Sturmian bounds for He₄H₃¹⁰⁺ as a piece of the diamond lattice

Nuclei 1–7, of charges 1, 2, 1, 2, 1, 2, 2, are fixed at (0,0,3), (0,2,1), (1,1,2), (1,3,0), (2,0,1), (2,2,3) and (3,3,2), in units of 1.2/√3. An electron in ℝ³, at distances r₁, …, r₇ from them, has H = −½Δ − 1/r₁ − 2/r₂ − 1/r₃ − 2/r₄ − 1/r₅ − 2/r₆ − 2/r₇ in atomic units. We enclose its ground energy E.

Bounds are rounded outwards (lower ones down, upper ones up), and the ratios Mv/v up for E's lower bound and down for its upper one. Gaps and percentages of −E come from the printed bounds.

The point group Cs makes the sites within {2,6} and {4,7} equivalent. The table gives the distances Rᵢⱼ, the potential of the other charges Zⱼ, and ⟨H⟩ (rounded up) in each nucleus's own 1s orbital. Distances, overlaps and matrices are shown rounded, but used unrounded.
site | to 1 | to 2 | to 3 | to 4 | to 5 | to 6 | to 7 | Σ Zⱼ/Rᵢⱼ | 1s energy
1 | 0 | 1.96 | 1.2 | 3.02 | 1.96 | 1.96 | 3.02 | 4.71 | −4.88
2 | 1.96 | 0 | 1.2 | 1.2 | 1.96 | 1.96 | 2.30 | 5.41 | −7.33
3 | 1.2 | 1.2 | 0 | 1.96 | 1.2 | 1.2 | 1.96 | 7.04 | −6.42
4 | 3.02 | 1.2 | 1.96 | 0 | 2.30 | 2.30 | 1.96 | 4.83 | −6.78
5 | 1.96 | 1.96 | 1.2 | 2.30 | 0 | 1.96 | 2.30 | 5.13 | −5.25
Site 2 gives E ≤ −7.33, and merging all 11 units of charge gives E ≥ −60.5.

In the inner product of −½Δ + k²/2, k/rᵢ = Σₙ Pᵢₙ/n, where Pᵢₙ projects on the n² Sturmians of shell n about site i (hydrogen orbitals, all with exponent k). So H ≥ −k²/2 exactly when K = Σ ZᵢPᵢₙ/n is at most k (Birman–Schwinger). Past shell N, replacing 1/n by 1/(N+1) raises K and gives a lower bound on E, while replacing it by 0 gives an upper bound. As Σₙ Pᵢₙ = 1, either leaves a finite matrix.

For N = 1, K ≤ 5.5 + ½Σ ZᵢPᵢ₁, and that sum's nonzero eigenvalues are those of Mᵢⱼ = S(Rᵢⱼ)Zⱼ, with the overlap S(R) = (1+kR)e^(−kR). For a positive v, the top one lies between the least and greatest (Mv)ᵢ/vᵢ (Collatz–Wielandt). At k = 6.6, S(1.2) = 0.0032 and the rest are under 0.0005. With v = 1 the greatest ratio is 2.010. So K ≤ 5.5 + 2.010/2 ≤ 6.6, and E ≥ −21.78.
For the upper bound, K ≥ Σ ZᵢPᵢ₁. At k = 2.55, S(1.2) = 0.190, S(1.96) = 0.041, S(2.30) = 0.020 and S(3.02) = 0.0039. Here are M, with its columns summed over equivalent sites, and a v:
M | 1 | 2,6 | 3 | 4,7 | 5 | v | Mv/v
1 | 1 | 0.162 | 0.190 | 0.016 | 0.041 | 1 | 3.031
2 | 0.041 | 2.081 | 0.190 | 0.420 | 0.041 | 7 | 2.561
3 | 0.190 | 0.761 | 1 | 0.162 | 0.190 | 4 | 2.670
4 | 0.004 | 0.420 | 0.041 | 2.081 | 0.020 | 6 | 2.601
5 | 0.041 | 0.162 | 0.190 | 0.078 | 1 | 1 | 3.406
So K reaches 2.561 ≥ 2.55, and E ≤ −3.25125.

More shells, with k tuned, give these bounds in interval arithmetic. Only functions invariant under Cs are needed, as the ground state is positive.
N | functions | tail 11/(N+1) | lower | upper | gap/(−E) | time
1 | 5 | 11/2 | −21.2 | −3.3 | 223% | 60 ms
2 | 22 | 11/3 | −12.7 | −4.6 | 101% | 50 ms
3 | 58 | 11/4 | −9.60 | −6.02 | 45% | 60 ms
4 | 120 | 11/5 | −8.55 | −7.09 | 18% | 70 ms
6 | 350 | 11/7 | −8.16 | −7.89 | 3.4% | 0.2 s
8 | 768 | 11/9 | −8.095 | −7.995 | 1.2% | 0.8 s
11 | 1870 | 11/12 | −8.071 | −8.030 | 0.51% | 4.6 s
From N = 6 to 11 the gap falls like N^−3.1. The upper bound passes site 2's −7.33 by N = 6. An uncertified Ritz calculation in 373 Gaussians gives −8.055.

A cut only misprices the weight beyond it. Here, uncertified, are the N = 11 trial state's weights ⟨Pᵢₙ⟩ in percent, the Gaussians' ⟨1/rᵢ⟩ = −∂E/∂Zᵢ, and the same derivative of the N = 2 lower bound.
site | n=1 | 2 | 3 | 4 | 5 | 6 | 7 | n>7 | ⟨1/rᵢ⟩ | at N=2
1 | 0.3 | 2.2 | 10.1 | 24.2 | 29.3 | 18.0 | 7.0 | 8.9 | 0.515 | 1.62
2 | 20.6 | 21.0 | 19.9 | 16.9 | 11.7 | 5.3 | 1.6 | 3.0 | 1.11 | 2.49
3 | 12.4 | 26.6 | 30.1 | 19.5 | 6.7 | 1.6 | 0.8 | 2.3 | 1.02 | 1.63
4 | 7.1 | 12.6 | 21.6 | 24.3 | 17.7 | 9.4 | 2.8 | 4.5 | 0.792 | 2.40
5 | 0.6 | 4.4 | 16.4 | 31.5 | 28.0 | 9.9 | 3.1 | 6.1 | 0.585 | 1.62
So ⟨−½Δ⟩ ≈ −8.055 + 0.515 + 4×1.11 + 1.02 + 4×0.792 + 0.585 ≈ 1.7. Cutting only some sites from 8 shells to 2 drops the lower bound from −8.095 to −9.188 for {4,7} (14% of −E), −8.819 for {2,6} (9.0%), −8.438 for {1} (4.3%), −8.382 for {5} (3.6%) and −8.215 for {3} (1.5%).

Changing the charge of {3}, at N = 8:
charge | E
0.25 | [−7.42, −7.30]
0.5 | [−7.63, −7.51]
0.75 | [−7.86, −7.74]
1 | [−8.095, −7.995]
1.25 | [−8.359, −8.264]
1.5 | [−8.655, −8.563]
E is concave in it, with slope −⟨1/r₃⟩. So the chords from 1 to 0.25 and 1.5 prove 0.76 ≤ ⟨1/r₃⟩ ≤ 1.32.